Two qubits with Heisenberg exchange, and two modes with bond and longitudinal coupling

With Pauli matrices X, Y, Z and untruncated oscillators a and b, in units of a's quantum,
H = Z₁ + Z₂ + X₁X₂ + Y₁Y₂ + Z₁Z₂ + a†a + 1.5b†b + 0.3(X₁X₂ + Y₁Y₂ + Z₁Z₂)(a + a†) + 0.6Z₂(b + b†).
Bound the ground energy E from below, by sums of squares and by constraints on the ground state's moments.

Bounds are rounded outwards (lower ones down, upper ones up). Gaps and percentages come from the printed numbers, unless stated otherwise.

H is real and commutes with Z₁Z₂. A Ritz state with up to 10 quanta gives E ≤ −3.85943976, which is S ≈ 0.859 below the uncoupled level at −3.000. Dropping the squares A†A with A = 0.3(X₁X₂ + Y₁Y₂ + Z₁Z₂) + a and 1.5A†A with A = 0.4Z₂ + b leaves −0.51 + Z₁ + Z₂ + 1.18(X₁X₂ + Y₁Y₂ + Z₁Z₂), so E ≥ −4.0500, a gap of 0.22 S.

Any other squares A†A may be dropped too, if what remains acts on the qubits alone. Letting A combine a, a†, b, b† and qubit operators of the same symmetry gives −3.8706, closing 94% of that gap. Further terms in A, the best pair first, with the runners-up in brackets:
iX₁Y₂a and iX₁Y₂a†: −3.8628, 98% closed (in their place, the pair with iY₁X₂a would reach about −3.8628 and that with iX₁Y₂b −3.8628).
Z₁a and Z₁a†: −3.85999, 99.7% closed (in their place, the pair with Z₂a would reach about −3.85999 and that with X₁X₂b −3.86159).

Pruned and rounded, such a certificate is H = R + Σ Qᵢⱼvᵢ†vⱼ, with Q positive semidefinite and given by its lower triangle:
v = (Z₁, Z₂, iX₁Y₂, iY₁X₂, a, b, b†, iX₁Y₂a, iX₁Y₂a†),
Q = [0.563; −0.14, 0.73; −0.264, 0.321, 0.482; 0.179, −0.236, −0.095, 0.582; 0, 0, 0, 0, 0.001; 0.116, 0.48, 0.098, −0.081, 0, 1.46; −0.116, 0.12, 0.098, −0.081, 0, 0, 0.04; −0.301, 0.276, −0.008, 0.308, 0, 0.001, 0.061, 0.995; 0.001, 0.024, 0.008, −0.008, 0, 0.061, 0.001, 0, 0.004].
Expanding reproduces H's terms with oscillators, for example:
Z₂b: 0.48 + 0.12 = 0.6
X₁X₂a: 0.276 + 0.024 = 0.3
Y₁Y₂a: 0.301 − 0.001 = 0.3
Z₁Z₂a: 0.308 − 0.008 = 0.3
a†a: 0.001 + 0.995 + 0.004 = 1
b†b: 1.46 + 0.04 = 1.5
a: −0.008 + 0.008 = 0
Z₁b: 0.116 − 0.116 = 0
iX₁Y₂b: −0.098 + 0.098 = 0
iY₁X₂b: 0.081 − 0.081 = 0
What remains is R = −2.401 + Z₁ + Z₂ + 1.47Z₁Z₂, whose lowest eigenvalue gives E ≥ −3.871. This short version closes 94% of the first gap.

Allowing every A that is linear in the oscillators is the same as minimizing ⟨H⟩ over moments of degree 2 with all ⟨A†A⟩ ≥ 0, and gives −3.859463. An eigenstate also has ⟨[H, O]⟩ = 0, which that optimum violates. For example, with shares from unrounded bounds:
[H, Z₁b] = −0.6Z₁Z₂ − 1.5Z₁b + 2i(X₁Y₂b − Y₁X₂b) + 0.6i(X₁Y₂ab + X₁Y₂a†b − Y₁X₂ab − Y₁X₂a†b) has the mean −3.6e-4. Imposed alone, it closes under 1% of what is left.
[H, Z₂b] = −0.6 − 1.5Z₂b − 2i(X₁Y₂b − Y₁X₂b) − 0.6i(X₁Y₂ab + X₁Y₂a†b − Y₁X₂ab − Y₁X₂a†b) has the mean 3.6e-4. Imposed alone, it closes under 1% of what is left.
A ground state has ⟨O†[H, O]⟩ ≥ 0 as well, since O cannot lower its energy. The cases that limit the fourth moments are
O = a²: ⟨0.6(X₁X₂a†²a + Y₁Y₂a†²a + Z₁Z₂a†²a) + 2a†²a²⟩ ≤ 0.
O = ab: ⟨0.6Z₂a†b†a + 0.3(X₁X₂a†b†b + Y₁Y₂a†b†b + Z₁Z₂a†b†b) + 2.5a†b†ab⟩ ≤ 0.
O = b²: ⟨1.2Z₂b†²b + 3b†²b²⟩ ≤ 0.

In the table O runs over the products whose commutator fits the degree, and ⟨Oᵢ†[H, Oⱼ]⟩ is a positive matrix.
constraints | moments | lower bound | gap/S | time
degree 2: squares | 65 | −3.859463 | 2.7e-5 | 10 ms
and [H, O] | 65 | −3.859457 | 2.0e-5 | 20 ms
and O†[H, O] | 65 | −3.859457 | 2.0e-5 | 40 ms
degree 4: squares alone | 291 | −3.859463 | 2.7e-5 | 0.2 s
and O†[H, O] for O = a², ab, b² | 291 | −3.85944024 | 5.6e-7 | 0.2 s
and [H, O] | 291 | −3.85944012 | 4.2e-7 | 0.2 s
and O†[H, O] | 291 | −3.85943989* | 1.5e-7 | 0.6 s
*Proved, but the solver was too inaccurate to tell whether these constraints give more.
Squares of degree 4 alone gain nothing, as their quartic terms cannot cancel. The solver's residuals are bounded with the ground state's ‖aᵏψ‖ ≤ 0.9ᵏ and ‖bᵏψ‖ ≤ 0.4ᵏ, which follow from taking those powers for O. Maximizing ⟨H⟩ under the last row's constraints gives E ≤ −3.8594397 with no trial state.

With ⟨H⟩ held below the Ritz bound, the sixth row encloses these moments of the equal mixture of ground states:
moment | first row's optimum (uncertified) | proved
⟨Z₁⟩ | within 1e-4 of 0 | [−0.0001, 0.0001]
⟨Z₂⟩ | within 1e-4 of 0 | [−0.0001, 0.0001]
⟨X₁X₂⟩ | −0.986 | [−0.9862, −0.9861]
⟨Y₁Y₂⟩ | −0.986 | [−0.9862, −0.9861]
⟨Z₁Z₂⟩ | −1.000 | [−1.0000, −0.9999]
⟨Z₂b⟩ | −0.085 | [−0.0848, −0.0847]
⟨X₁X₂a⟩ | −0.881 | [−0.8815, −0.8814]
⟨Y₁Y₂a⟩ | −0.881 | [−0.8815, −0.8814]
⟨Z₁Z₂a⟩ | −0.892 | [−0.8918, −0.8917]